Li₂⁵⁺ along a magnetic field of 2.4e8 T

Nuclei of charges 3 and 3 are fixed on the z axis at −0.5 and 0.5, at distances r₁ and r₂ from the electron. In atomic units the nonrelativistic electron has H = ½(p + A)² − 500 − 3/r₁ − 3/r₂, with A = 500(−y, x, 0), so B = 1000, and the lowest Landau level is at 0. In the 3D continuum, enclose E, the lowest level with L_z = −3.

Bounds, including those on constants and percentages, are rounded outwards (lower ones down, upper ones up), as are the least and greatest depths. Gaps and percentages come from the printed numbers.

A share 0.033 of p²/2 holds the united charge's level n = 4 at −1.125/0.033, and lowers the Landau level by 2000(1 − √0.967) ≈ 33.3, so E ≥ −67.4.

The Landau level n costs 1000n. Let Vₙ(z) be the attraction's element between levels 0 and n. A unit charge at the origin has V₀ = √500·[(15 − 18ζ² + 12ζ⁴ − 8ζ⁶)g + 30ζ − 16ζ³ + 8ζ⁵]/48, with ζ = √500·|z| and g = √π exp(ζ²) erfc ζ. That peaks at (5/16)√(500π) ≤ 12.39, where (Vₙ/V₀)² = 1/16, 9/640 and 5/1024 for n = 1, 2, 3, and falls as 1/|z| − 0.004/|z|³. On n ≥ 1, a computed matrix norm gives 1/r ≤ 0.43n√B, so the attraction uses at most 6·0.43/√1000 ≤ 0.082 of those levels' cost. Completing the square on them puts E between the lowest levels of the 1D wells V₀ (of all the nuclei) and
  W = V₀ + Y/0.918,  Y = Σ Vₙχₙ over all n ≥ 1.
Freezing z gives χₙ = Vₙ/(1000n), and Schur's test allows the smoothed χₙ = (1000n + ½p_z²)⁻¹Vₙ. The table's Y is summed from unrounded Vₙ.
z | axial attraction | V₀ | V₁ | V₂ | frozen Y | smoothed Y
0 | 12.0 | 11.8 | 0.0906 | 0.0016 | 8.2e-6 | 8.4e-6
0.5 | ∞ | 40.1 | 9.29 | 4.4 | 0.10 | 0.085
0.5225 | 136 | 38.4 | 8.11 | 3.5 | 0.074 | 0.067
0.545 | 69.5 | 34.6 | 5.91 | 2.1 | 0.038 | 0.037
0.59 | 36.1 | 26.9 | 2.74 | 0.63 | 0.0077 | 0.0087
0.68 | 19.2 | 17.5 | 0.704 | 0.072 | 5.0e-4 | 5.6e-4
0.95 | 8.74 | 8.60 | 0.0633 | 0.0013 | 4.0e-6 | 4.1e-6
2.3 | 2.74 | 2.74 | 0.00130 | 1.7e-6 | 1.7e-9 | 1.7e-9

The nodes of u″ = −q²u, q² = 2(depth + ε), count the levels below ε. Take ε = −24.3 with the frozen W's greatest depth in each step, and ε = −18.4 with V₀'s least. Start from u′(0) = 0, by symmetry, and carry q and u′/u unrounded.
z | greatest | q | final u′/u | least | q | final u′/u
0 to 0.27 | 16.1 | 4.05i | 3.23 | 11.8 | 3.63i | 2.74
0.27 to 0.35 | 20.9 | 2.61i | 3.00 | 16 | 2.19i | 2.56
0.35 to 0.4 | 26.1 | 1.90 | 2.45 | 20.7 | 2.14 | 2.07
0.4 to 0.44 | 32.3 | 4.00 | 1.64 | 26 | 3.90 | 1.34
0.44 to 0.47 | 37.6 | 5.16 | 0.800 | 32.2 | 5.25 | 0.486
0.47 to 0.52 | 40.3 | 5.66 | −0.810 | 37.4 | 6.16 | −1.44
0.52 to 0.56 | 38.9 | 5.40 | −2.06 | 31.8 | 5.18 | −2.68
0.56 to 0.59 | 32 | 3.92 | −2.70 | 26.8 | 4.10 | −3.47
0.59 to 0.65 | 27 | 2.32 | −3.61 | 19.8 | 1.67 | −4.60
0.65 to 0.74 | 20 | 2.93i | −4.18 | 14.1 | 2.93i | −6.46
Beyond 0.74 the depths 14.2 and 0 add a node if u′/u < −4.49 and −6.07. With 0 and 1 nodes in z > 0, −24.3 ≤ E ≤ −18.4.

With fine steps, and χ₁ to χ_N smoothed and used in the trial f(z)(|0⟩ + Σχₙ|n⟩):
N | lower | upper | gap/binding | seconds
0 | −21.532 | −21.507 | 0.12% | 0.5
1 | −21.5299 | −21.5245 | 0.025% | 0.5
3 | −21.5298 | −21.5262 | 0.017% | 0.5
10 | −21.5298 | −21.5264 | 0.016% | 0.5
40 | −21.5298 | −21.5264 | 0.016% | 0.5
Relative gaps use the electron's binding energy at the best upper bound, 21.5264, or about 586 eV. The adiabatic approximation, which keeps V₀ alone, has its level between −21.5080 and −21.5070. So the fine steps account for a gap of at most 0.0047%, and that approximation misses between 0.085% and 0.11% of the binding. The binding energy is overstated 3.1 times by the shared kinetic energy.

The adiabatic state has ⟨V₀⟩ ≈ 25.3 and √⟨z²⟩ ≈ 0.503 (uncertified), and rms distance from the axis √(8/1000) ≈ 0.0894.

At spacing R the nuclei repel with 9/R:
R | E from | to | total from | to
0.25 | −34.888 | −34.881 | 1.112 | 1.119
0.5 | −27.309 | −27.304 | −9.309 | −9.304
0.75 | −23.399 | −23.394 | −11.399 | −11.394
1 | −21.530 | −21.526 | −12.530 | −12.526
1.5 | −20.119 | −20.115 | −14.119 | −14.115
2 | −19.575 | −19.570 | −15.075 | −15.070
4 | −18.813 | −18.809 | −16.563 | −16.559
These points don't bracket a minimum. A lone Li²⁺ with L_z = −3 has its lowest level between −18.061 and −18.057, below every total here.